The C1–C3 spin correlation in chloroprene from density matrices under an energy cap

Chloroprene, C₄H₅Cl, is the planar all-trans zigzag CH₂–C(Cl)–CH–CH₂, numbered 1 to 4 in that order, with Cl5 on C2. Its chain bonds lie in the yz plane at ±30° to +y, with the even atoms towards +z, and all its angles are 120°. It has C1–C2 = 1.35, C2–C3 = 1.47, C3–C4 = 1.35, C2–Cl5 = 1.75 and C–H = 1.09 Å. Ĥ is the Coulomb Hamiltonian of 6 π electrons (40 more are frozen) in 5 orbitals: π₁² π₂² π₃² of Hartree–Fock (RHF) in cc-pVDZ, and the 2 virtual π combinations closest to the STO-3G space. Its rounded integrals define a finite-basis problem, not the continuum one. Energies are in mEh, with totals counted from E(RHF) = −613.849 Eh. The Fock levels are π₁ −523 (53% on Cl5), π₂ −417 (40% on Cl5), π₃ −328 (35% on C1), π₄ 201 (34% on C1) and π₅ 358 (34% on C3). Percentages are uncertified weights of orbitals on atoms and, below, of vectors in excitations i → a of the RHF determinant (only the largest are listed).

ψ is the lowest of 50 ¹A′ states (in Cs), and A is the C1–C3 spin correlation, the scalar product of the π spins on the two atoms. Operators are projected on these states. Atomic orbitals are the valence STO-3G functions, projected on the active orbitals and Löwdin-orthogonalized. Enclose ⟨A⟩ in ψ by semidefinite programs over the 190 elements of the one- and two-electron density matrices, given the electron number N, the spin S and an upper bound U on the energy. Bounds are rounded outwards. Widths are taken from the printed bounds; other table entries, intermediate steps and diagnostics use unrounded values.

On the ¹A′ states, verified factorizations give A₋ = −0.75 ≤ A ≤ A₊ = 0.25. Every state has ⟨O†O⟩ ≥ 0 for O ~ aa (D), a†a† (Q) and a†a (G), and ⟨O†O + OO†⟩ ≥ 0 for aaa (T1) and a†aa (T2). For O ~ a†a that keep its spin and spatial symmetry, the eigenstate ψ also obeys 10 Brillouin equations ⟨[Ĥ, O]⟩ = 0 (B) and, being the lowest, stability, ⟨[O†, [Ĥ, O]]⟩ ≥ 0 (St). So ⟨A⟩ lies between the extremes of A over all density matrices that pass these tests and have ⟨Ĥ⟩ ≤ U; no gap is needed. With U = −52.00, from full CI, verified dual solutions give these intervals, whose widths are in units of 0.0338, the distance from RHF's −8×10⁻⁶ to the uncertified true 0.0338:
conditions | largest block | seconds | energy ≥ | ⟨A⟩ | width
D and occupations ≤ 2 | 15 | 0.093 | −913 | [−2.26, 1.19] | 100
DQ | 15 | 0.12 | −70 | [−0.06, 0.24] | 8.9
DQG | 25 | 0.28 | −53.3 | [0.014, 0.064] | 1.5
DQG + B | 25 | 0.27 | −53.3 | [0.014, 0.064] | 1.5
DQG + T1 + T2 | 125 | 3.2 | −52.009 | [0.0315, 0.0361] | 0.14
DQG + T1 + T2 + B | 125 | 3.2 | −52.009 | [0.0316, 0.0361] | 0.13

B removes under 3% of the DQG width. It cannot raise the energy bound, since the relaxed set is closed under orbital rotations. T1 and T2 take the distance from that bound to U from 1.3 to 0.009, for which a square-root law predicts a width of 0.05×√(0.009/1.3) ≈ 0.0042; it is 0.0046. Keeping occupations between 0 and 2, DQG + B gives [0.002, 0.069] without D, [0.003, 0.072] without Q and [−0.05, 0.24] without G.

On states of this N and S, with the squares O†O sorted by O's spin, the DQG certificates read, with rounded multipliers, A − 0.014 ⪰ 0.0134(U − Ĥ) + squares, whose mean in ψ includes 63% from triplet G, 16% from singlet G and 9.8% from singlet D; and 0.064 − A ⪰ 0.0103(U − Ĥ) + squares, whose mean in ψ includes 42% from triplet G, 22% from singlet D and 22% from singlet G. DQG's extreme one-electron density matrices (uncertified) differ most in:
element | at the minimum | in ψ | at the maximum
π₃ | 1.922 | 1.912 | 1.891
π₄ | 0.085 | 0.094 | 0.113
π₃–π₅ | 0.015 | 0.008 | −0.012
π₂–π₄ | 0.014 | 0.006 | −0.013
The minimum has |⟨[Ĥ, O]⟩| = 1.7 for the rotation of π₄ into π₅, and a violated doublet T2 condition, led by a†(π₄) a(π₅) a(π₃). The maximum has |⟨[Ĥ, O]⟩| = 1.2 for the rotation of π₃ into π₅, and a violated doublet T2 condition, led by a†(π₄) a(π₄) a(π₅).

Looser caps give these intervals, beside the extremes over genuine states under the same cap:
cap U | all ¹A′ states (uncertified) | DQG | DQG + B | DQG + B + St
none | – | [A₋, A₊] | [A₋, A₊] | [A₋, A₊]
0 (RHF) | [−0.21, 0.16] | [−0.22, 0.17] | [−0.22, 0.17] | [−0.21, 0.16]
−50.3 (CISD) | [−0.0003, 0.064] | [−0.007, 0.077] | [−0.006, 0.076] | [−0.006, 0.076]
−52.00 (full CI) | [0.0316, 0.0360] | [0.014, 0.064] | [0.014, 0.064] | [0.014, 0.064]

The RHF value, −0.00001, is first excluded by DQG, and DQG + T1 + T2 + B proves that correlation in this space raises ⟨A⟩ by 0.0316 to 0.0362. ⟨A⟩ is positive, as DQG is the first to prove; RHF has it wrong.